The first gap of the optical superlattice 12 cos 4x + 10 cos 6x + 10 cos 10x

An atom on the infinite line has H = −d²/dx² + V with V = 12 cos 4x + 10 cos 6x + 10 cos 10x, of period π, in recoil units. Bound the gap between bands 1 and 2.

Bounds are rounded outwards (lower ones down, upper ones up). Percentages, and bounds on the gap for this V, come from the printed numbers.

V is even, so by Floquet theory gap n lies between the levels aₙ and bₙ that grow out of cos nx and sin nx. Here they are a₁ and b₁, of antiperiod π. Subdividing the period proves V ≥ v = −14.4, against −32 from the amplitudes alone.

a₁ is the lowest level among cos x, cos 3x, cos 5x, …, where
V cos x = 6 cos 3x + 11 cos 5x + 5 cos 7x + 5 cos 9x + 5 cos 11x
V cos 3x = 6 cos x + 5 cos 3x + 11 cos 7x + 5 cos 9x + 5 cos 13x
V cos 5x = 11 cos x + 5 cos 5x + 6 cos 9x + 5 cos 11x + 5 cos 15x
V cos 7x = 5 cos x + 11 cos 3x + 6 cos 11x + 5 cos 13x + 5 cos 17x
V cos 9x = 5 cos x + 5 cos 3x + 6 cos 5x + 6 cos 13x + 5 cos 15x + 5 cos 19x
Twice the mean of f(H − E)g, for f and g up to cos 9x, is the matrix

  [1 − E, 6, 11, 5, 5]
  [6, 14 − E, 0, 11, 5]
  [11, 0, 30 − E, 0, 6]
  [5, 11, 0, 49 − E, 0]
  [5, 5, 6, 0, 81 − E]

At E = −4.52 its pivots in Gaussian elimination (exact in sign) are 5.52, 12.0, 0.685, 17.9 and −6.95. As one is negative, min–max gives a₁ < −4.52. On the omitted waves H − E ≥ q² + v − E, where q ≥ 11 is the wave number. So the Schur complement is at least the matrix minus Σ uuᵀ/(q² + v − E), with u each wave's column of couplings. For the lower bound take E = −4.63:

omitted | u | denominator
cos 11x | (5, 0, 5, 6, 0) | 121 − 14.4 + 4.63 = 111.23
cos 13x | (0, 5, 0, 5, 6) | 169 − 14.4 + 4.63 = 159.23
cos 15x | (0, 0, 5, 0, 5) | 225 − 14.4 + 4.63 = 215.23
cos 17x | (0, 0, 0, 5, 0) | 289 − 14.4 + 4.63 = 279.23
cos 19x | (0, 0, 0, 0, 5) | 361 − 14.4 + 4.63 = 351.23

The entries that change are
(1, 1): 5.63 − 25/111.23 ≈ 5.40524
(1, 3): 11 − 25/111.23 ≈ 10.77524
(1, 4): 5 − 30/111.23 ≈ 4.73029
(2, 2): 18.63 − 25/159.23 ≈ 18.47299
(2, 4): 11 − 25/159.23 ≈ 10.84299
(2, 5): 5 − 30/159.23 ≈ 4.81159
(3, 3): 34.63 − 25/111.23 − 25/215.23 ≈ 34.28909
(3, 4): 0 − 30/111.23 ≈ −0.26971
(3, 5): 6 − 25/215.23 ≈ 5.88385
(4, 4): 53.63 − 36/111.23 − 25/159.23 − 25/279.23 ≈ 53.05981
(4, 5): 0 − 30/159.23 ≈ −0.18841
(5, 5): 85.63 − 36/159.23 − 25/215.23 − 25/351.23 ≈ 85.21658

The pivots become 5.41, 11.8, 0.698, 22.9 and 1.99. As none is negative, a₁ ≥ −4.63.

b₁ is the lowest level among sin x, sin 3x, sin 5x, …, where
V sin x = −6 sin 3x + sin 5x + 5 sin 7x − 5 sin 9x + 5 sin 11x
V sin 3x = −6 sin x − 5 sin 3x + sin 7x + 5 sin 9x + 5 sin 13x
V sin 5x = sin x − 5 sin 5x + 6 sin 9x + 5 sin 11x + 5 sin 15x
V sin 7x = 5 sin x + sin 3x + 6 sin 11x + 5 sin 13x + 5 sin 17x
V sin 9x = −5 sin x + 5 sin 3x + 6 sin 5x + 6 sin 13x + 5 sin 15x + 5 sin 19x
Up to sin 9x the matrix is

  [1 − E, −6, 1, 5, −5]
  [−6, 4 − E, 0, 1, 5]
  [1, 0, 20 − E, 0, 6]
  [5, 1, 0, 49 − E, 0]
  [−5, 5, 6, 0, 81 − E]

At E = −4.12 its pivots are 5.12, 1.09, 22.7, 1.94 and −13.3. As one is negative, b₁ < −4.12. For the lower bound take E = −4.27:

omitted | u | denominator
sin 11x | (5, 0, 5, 6, 0) | 121 − 14.4 + 4.27 = 110.87
sin 13x | (0, 5, 0, 5, 6) | 169 − 14.4 + 4.27 = 158.87
sin 15x | (0, 0, 5, 0, 5) | 225 − 14.4 + 4.27 = 214.87
sin 17x | (0, 0, 0, 5, 0) | 289 − 14.4 + 4.27 = 278.87
sin 19x | (0, 0, 0, 0, 5) | 361 − 14.4 + 4.27 = 350.87

The entries that change are
(1, 1): 5.27 − 25/110.87 ≈ 5.04451
(1, 3): 1 − 25/110.87 ≈ 0.77451
(1, 4): 5 − 30/110.87 ≈ 4.72941
(2, 2): 8.27 − 25/158.87 ≈ 8.11264
(2, 4): 1 − 25/158.87 ≈ 0.84264
(2, 5): 5 − 30/158.87 ≈ 4.81117
(3, 3): 24.27 − 25/110.87 − 25/214.87 ≈ 23.92816
(3, 4): 0 − 30/110.87 ≈ −0.27059
(3, 5): 6 − 25/214.87 ≈ 5.88365
(4, 4): 53.27 − 36/110.87 − 25/158.87 − 25/278.87 ≈ 52.69829
(4, 5): 0 − 30/158.87 ≈ −0.18883
(5, 5): 85.27 − 36/158.87 − 25/214.87 − 25/350.87 ≈ 84.85580

The pivots become 5.04, 0.976, 22.9, 3.21 and 11.3. As none is negative, b₁ ≥ −4.27.

So 0.25 ≤ b₁ − a₁ ≤ 0.51. With other numbers of waves in each sector:

waves | a₁ | b₁ | uncertainty/gap | time
1 | [−12, 2] | [−10, 2] | 7073% | 2 ms
2 | [−7.8, −1.3] | [−4.49, −3.68] | 1989% | 2 ms
3 | [−4.66, −4.46] | [−4.47, −3.71] | 261% | 2 ms
4 | [−4.64, −4.49] | [−4.27, −4.10] | 87% | 2 ms
5 | [−4.63, −4.52] | [−4.27, −4.12] | 71% | 1 ms
6 | [−4.623, −4.592] | [−4.256, −4.210] | 21% | 1 ms
7 | [−4.621, −4.607] | [−4.2526, −4.2508] | 4.3% | 2 ms
8 | [−4.62007, −4.61990] | [−4.2526, −4.2510] | 0.48% | 1 ms
9 | [−4.620062, −4.620039] | [−4.252487, −4.252446] | 0.017% | 2 ms
10 | [−4.620062, −4.620039] | [−4.252487, −4.252446] | 0.017% | 2 ms
11 | [−4.6200609, −4.6200537] | [−4.2524853, −4.2524766] | 0.0043% | 2 ms
12 | [−4.6200608, −4.6200584] | [−4.25248509, −4.25248477] | 0.00074% | 2 ms

The gap therefore lies in [0.36757331, 0.36757603]. Against b₁ ≈ −4.25249, the upper bound from five waves, −4.12248, is 0.13001 too high and the lower one, −4.26681, is 0.01432 too low. Using the smallest denominator throughout would leave it 0.03443 too low. Aronszajn's projection of V − v on the same waves leaves it 0.00639 too low.

A band's Wannier function is centred on x = 0 if its two edges have the same parity, and on π/2 otherwise (Kohn, Zak). Certified with up to 24 waves, and rounded outwards:

band | bottom | top | centre
1 | a₀ ≥ −4.83 | a₁ ≤ −4.62 | 0
2 | b₁ ≥ −4.26 | b₂ ≤ −3.99 | 0
3 | a₂ ≥ 6.84 | b₃ ≤ 7.66 | π/2

Changing one amplitude:

amplitude of cos 10x | a₁ − b₁
−10 | [−0.296, −0.295]
0 | [−0.346, −0.345]
5 | [−0.362, −0.361]
10 | [−0.368, −0.367]
20 | [−0.353, −0.352]
30 | [−0.307, −0.306]